Quantum Max Cut on a 4-regular graph with 9 vertices and 18 edges, with weights

On 9 qubits, hᵢⱼ = (1 − SWAPᵢⱼ)/2 projects on a singlet. Bound the top eigenvalue λ of Σ w hᵢⱼ over the 18 edges:
w = 3 on 1–3, 2–7, 4–9, 5–6
w = 2 on 1–2, 2–3, 3–8, 4–5, 4–6, 5–8, 7–9
w = 1 on 1–6, 1–9, 2–5, 3–4, 6–7, 7–8, 8–9

Bounds are rounded outwards (lower ones down, upper ones up). Percentages come from the printed bounds, and the share of λ that the matching achieves is rounded down.

Any state's score bounds λ from below. A maximum cut, {1,4,5,7,8} | {2,3,6,9}, misses 2–3, 4–5, 5–8, 7–8, and scores 26/2 as a product state. Singlets on the matching 1–3, 2–7, 4–9, 5–6 leave 1/4 on the other edges, and score 12 + 21/4 = 17.25.

From above, a star of d edges has Σh ≤ (d+1)/2, so the positive parts of 2⟨h⟩ − 1 form a fractional matching. Its dual, yᵢ + yⱼ ≥ w with y = 2 on {3,4,5,7} and 1 on {1,2,6,9} (0 elsewhere), gives λ ≤ (33 + 12)/2 = 22.5.

Squares of Hermitian operators are nonnegative, and expand by h² = h and {hᵢⱼ, hᵢₖ} = (hᵢⱼ + hᵢₖ − hⱼₖ)/2. Images are under (1 6)(2 4)(3 5)(7 9).
  (2 − (h₁₂ + h₁₃ + h₁₆))² = 4 − 2(h₁₂ + h₁₃ + h₁₆) − 0.5(h₂₃ + h₂₆ + h₃₆), weight 66, 2 images
  (7 − 2(h₁₂ + h₂₅) − h₂₃ − 5h₂₇)² = 49 − 16(h₁₂ + h₂₅) − 8.5h₂₃ − 32.5h₂₇ − (h₁₃ + h₃₅) − 2h₁₅ − 5(h₁₇ + h₅₇) − 2.5h₃₇, weight 5, 2 images
  (9 − 5(h₁₃ + h₃₈) − 2(h₂₃ + h₃₄))² = 81 − 42.5(h₁₃ + h₃₈) − 20(h₂₃ + h₃₄) − 5(h₁₂ + h₁₄ + h₂₈ + h₄₈) − 12.5h₁₈ − 2h₂₄, weight 9, 2 images
  (3 − 2(h₃₈ + h₅₈))² = 9 − 6(h₃₈ + h₅₈) − 2h₃₅, weight 24
  (4 − (h₁₉ + h₇₉ + h₈₉) − 3h₄₉)² = 16 − 4.5(h₁₉ + h₇₉ + h₈₉) − 10.5h₄₉ − 1.5(h₁₄ + h₄₇ + h₄₈) − 0.5(h₁₇ + h₁₈ + h₇₈), weight 46, 2 images
  (8 − 2(h₁₉ + h₇₉) − 6h₄₉ − h₈₉)² = 64 − 19(h₁₉ + h₇₉) − 45h₄₉ − 10h₈₉ − 6(h₁₄ + h₄₇) − 2h₁₇ − (h₁₈ + h₇₈) − 3h₄₈, weight 3, 2 images
  (3 − 2(h₁₂ + h₁₃ + h₂₃))² = 9 − 6(h₁₂ + h₁₃ + h₂₃), weight 45, 2 images
The weighted sum is ≥ 0, with constant 2×66×4 + 2×5×49 + 2×9×81 + 24×9 + 2×46×16 + 2×3×64 + 2×45×9 = 5358. Dropping non-edges, each coefficient of −h should reach 263w:
  1–2, 4–6: 66×2 + 5×16 + 9×5 + 45×6 = 527
  1–3, 5–6: 66×2 + 5×1 + 9×42.5 + 45×6 = 789.5
  1–6: 2×66×2 = 264
  1–9, 6–7: 46×4.5 + 3×19 = 264
  2–3, 4–5: 66×0.5 + 5×8.5 + 9×20 + 45×6 = 525.5, short by 0.5 each
  2–5, 3–4: 5×16 + 9×20 = 260, short by 3 each
  2–7, 4–9: 5×32.5 + 46×10.5 + 3×45 = 780.5, short by 8.5 each
  3–8, 5–8: 9×42.5 + 24×6 = 526.5
  7–8, 8–9: 46×0.5 + 46×4.5 + 3×1 + 3×10 = 263
  7–9: 2×46×4.5 + 2×3×19 = 528
Since h ≤ 1, λ ≤ (5358 + 24)/263 < 20.4639.

Diagonalization certifies 18.53599 ≤ λ ≤ 18.53600. Measured from the lower end, the stars are 21% off and these squares 10%. At level k of a hierarchy, a semidefinite program finds the best sum of squares of degree-k polynomials in Paulis or swaps:
  Pauli level 1 (20 moments): λ ≤ 25.8113, 39% off
  swap level 1 (218 moments): λ ≤ 18.9809, 2.4% off
  Pauli level 2 (218 moments, 0.1 s): λ ≤ 18.7355, 1.1% off
  swap level 1 plus products of two edges (891 moments, 2 s): λ ≤ 18.53600, <0.001% off

Uncertified ⟨h⟩ at swap level 1 (in brackets, the top eigenstate), for one edge of each symmetry class: 0.41 (0.29) on 1–2, 0.71 (0.84) on 1–3, 0.46 (0.24) on 1–6, 0.50 (0.46) on 1–9, 0.32 (0.29) on 2–3, 0.47 (0.44) on 2–5, 0.86 (0.90) on 2–7, 0.64 (0.55) on 3–8, 0.40 (0.37) on 7–8, 0.44 (0.40) on 7–9. The relaxation puts 12.260 on the 36 pairs within {1…9}, where a total spin ≥ 1/2 allows (9 − 1)(9 + 3)/8 = 12. That constraint alone gives 18.7894, closing 43% of the gap. Summed before rounding, the relaxation puts 3.173 on 1–3, 1–6, 3–8, 5–6, 5–8 (unweighted), whose top eigenvalue is ≈ 3.118. That constraint alone gives 18.9598, closing 5% of the gap.

Total spin 9/2 scores 0. For each lower total spin S, the top eigenvalue, and its bound from swap level 1 with ⟨hS²⟩ = S(S+1)⟨h⟩ imposed:
  S = 7/2, irrep [8,1], dimension 9 − 1 = 8: x/2 ≈ 6.349, where x⁴ − 33x³ + 390x² − 1958x + 3546 = 0; bound 6.539
  S = 5/2, irrep [7,2], dimension 36 − 9 = 27: 11.755; bound 12.280
  S = 3/2, irrep [6,3], dimension 84 − 36 = 48: 15.790; bound 16.417
  S = 1/2, irrep [5,4], dimension 126 − 84 = 42: 18.536; bound 18.789
Only S = 1/2 has a bound reaching λ.

By the printed squares alone, the matching achieves 17.25/20.4639 ≥ 84.2% of λ.